Two-sided Dirac bounds for a quark with scalar confinement

In the continuum in two dimensions (ħ = c = 1, unit mass), the radial Dirac equations are G′ + κG/r = (1 + S + E − V)F and F′ − κF/r = (1 + S − E + V)G, with V = 0 and S = 0.05 ln(1 + r). Bound the lowest level above −1 for κ = −1/2, κ = −3/2 and κ = 1/2. Errors are relative to E.

Bounds are rounded outwards (lower ones down, upper ones up). Errors come from the printed numbers.

Eliminating F shows that Q = ∫[(G′ + κG/r)²/(1 + S + E − V) + (1 + S − E + V)G²] dr vanishes on an eigenfunction. Its denominator is positive for E > −1, as V ≤ S. Completing the square with any guess y(r) for −F/G gives Q ≥ ∫(1 + y²)(L − E)G² dr, where L = V + ((1 + S)(1 − y²) + y′ − 2κy/r)/(1 + y²). So E ≥ inf L. Since Q falls as E rises, any G with Q < 0 at a trial energy puts a level below it (Talman's minimax). Averages are taken in G². From a simple start, and with coefficients from convex optimization, each step adds the term that does best and can be rounded and proved in interval arithmetic, with near ties going to the shorter formula. A few of the others, picked by rank, are compared with it, using unrounded and uncertified optima. The tables give L at a few radii, the lower bound's error, and the time to round and prove it. Errors are measured from the middle of a validated node count's interval.

Take κ = −1/2.
1. With y = 0.09, L = V + (0.9919(1 + S) + 0.09/r)/1.0081 ≥ 1.081, tightest at r ≈ 2.5.
2. Adding 1/(5 + r) removes 97% of the error. That gain would be 94% as large with e^(−0.2r) and 48% with e^(−0.05r). With y = 0.197 − 0.948/(5 + r), y′ + y/r = 0.197/r − 4.74/(r(5 + r)²) and L ≥ 1.09664, tightest at r ≈ 1.2 and 5.6.
3. Adding r/√(25 + r²) removes 71% of the error. That gain would be 70% as large with e^(−2r) and 21% with e^(−0.2r). With y = 0.25 − 1.2328/(5 + r) − 0.03485r/√(25 + r²), y′ + y/r = 0.25/r − 6.164/(r(5 + r)²) − 0.03485(50 + r²)/(25 + r²)^(3/2) and L ≥ 1.09698, tightest at r ≈ 1.2 and 8.7.
4. Adding e^(−2r) removes 69% of the error. That gain would be 98% as large with r/(0.5 + r) and 52% with r e^(−0.2r). With y = 0.24 − 1.183/(5 + r) − 0.02808r/√(25 + r²) − 0.00339e^(−2r), y′ + y/r = 0.24/r − 5.915/(r(5 + r)²) − 0.02808(50 + r²)/(25 + r²)^(3/2) + 0.00339(2 − 1/r)e^(−2r) and L ≥ 1.097077, tightest at r ≈ 2.0 and 7.3.
A node count gives 1.0971197 < E < 1.0971198.
step | L(0.4) | L(1.8) | L(3.9) | L(7) | L(10) | error | time
1 | 1.224 | 1.084 | 1.085 | 1.099 | 1.111 | 1.5% | 10 ms
2 | 1.10197 | 1.09685 | 1.09681 | 1.09677 | 1.09779 | 0.044% | 0.1 s
3 | 1.09875 | 1.09699 | 1.09705 | 1.09703 | 1.09702 | 0.013% | 0.2 s
4 | 1.097163 | 1.097079 | 1.097119 | 1.097080 | 1.097233 | 0.0039% | 0.4 s
G = √r e^(−0.2r) has ⟨V + S⟩ ≈ 0.081435 and ⟨0.2²/(2.0998 + S − V)⟩ ≈ 0.018341, whose sum is below 0.0998, so E ≤ 1.0998 (0.24%). G = √r e^(−0.357√(r² + 36)) has ⟨V + S⟩ ≈ 0.07833120 and ⟨(0.357r/√(36 + r²))²/(2.09718 + S − V)⟩ ≈ 0.01884357, whose sum is below 0.09718, so E ≤ 1.09718 (0.0055%). The Schrödinger equation gives about 1.09885, rest mass included, which these bounds exclude even without the node count.

Take κ = −3/2.
1. With y = 0.1, L = V + (0.99(1 + S) + 0.3/r)/1.01 ≥ 1.1245, tightest at r ≈ 6.9.
2. Adding 1/(10 + r) removes 98% of the error. That gain would be 97% as large with e^(−0.1r). With y = 0.198 − 1.813/(10 + r), y′ + 3y/r = 0.594/r − 3.626(15 + r)/(r(10 + r)²) and L ≥ 1.13069, tightest at r ≈ 11.
3. Adding r/(400 + r²) removes 57% of the error. That gain would be 81% as large with r/√(4 + r²). With y = 0.228 − 2.154/(10 + r) − 0.646r/(400 + r²), y′ + 3y/r = 0.684/r − 4.308(15 + r)/(r(10 + r)²) − 1.292(800 + r²)/(400 + r²)² and L ≥ 1.130767, tightest at r ≈ 3.7, 9.8 and 29.
A node count gives 1.1308250 < E < 1.1308251.
step | L(2) | L(4.9) | L(8.1) | L(12) | L(20) | error | time
1 | 1.1826 | 1.1278 | 1.1251 | 1.1307 | 1.1443 | 0.56% | 10 ms
2 | 1.13308 | 1.13071 | 1.13073 | 1.13071 | 1.13165 | 0.012% | 0.1 s
3 | 1.131787 | 1.130801 | 1.130781 | 1.130785 | 1.130847 | 0.0051% | 0.3 s
G = r^(3/2) e^(−0.22r) has ⟨V + S⟩ ≈ 0.110529 and ⟨0.22²/(2.1322 + S − V)⟩ ≈ 0.021583, whose sum is below 0.1322, so E ≤ 1.1322 (0.12%). G = r^(3/2) e^(−0.315√(r² + 64)) has ⟨V + S⟩ ≈ 0.10912477 and ⟨(0.315r/√(64 + r²))²/(2.13085 + S − V)⟩ ≈ 0.02172195, whose sum is below 0.13085, so E ≤ 1.13085 (0.0022%).

Take κ = 1/2.
1. With y = −0.94/r + 0.1, y′ − y/r = 1.88/r² − 0.1/r and L ≥ 1.1253, tightest at r ≈ 6.7.
2. Adding 1/(10 + r) removes 98% of the error. That gain would be 97% as large with e^(−0.1r). With y = −0.938/r + 0.196 − 1.701/(10 + r), y′ − y/r = 1.876/r² − 0.196/r + 3.402(5 + r)/(r(10 + r)²) and L ≥ 1.13115, tightest at r ≈ 4.0 and 10.
A node count gives 1.1312630 < E < 1.1312631.
step | L(2) | L(4.9) | L(8.1) | L(12) | L(20) | error | time
1 | 1.1703 | 1.1279 | 1.1261 | 1.1319 | 1.1455 | 0.53% | 70 ms
2 | 1.13236 | 1.13118 | 1.13118 | 1.13119 | 1.13234 | 0.010% | 0.2 s
G = r^(3/2) e^(−0.22r) has ⟨V + S⟩ ≈ 0.110529 and ⟨(2/r − 0.22)²/(2.1327 + S − V)⟩ ≈ 0.022073, whose sum is below 0.1327, so E ≤ 1.1327 (0.13%). G = r^(3/2) e^(−0.312√(r² + 64)) has ⟨V + S⟩ ≈ 0.10941813 and ⟨(2/r − 0.312r/√(64 + r²))²/(2.13129 + S − V)⟩ ≈ 0.02186522, whose sum is below 0.13129, so E ≤ 1.13129 (0.0024%).

Without the node counts, the best bounds above put E(−3/2) − E(−1/2) between 0.03358 and 0.03378, and E(1/2) − E(−3/2) between 0.00030 and 0.00053, which fixes the sign of this spin–orbit splitting.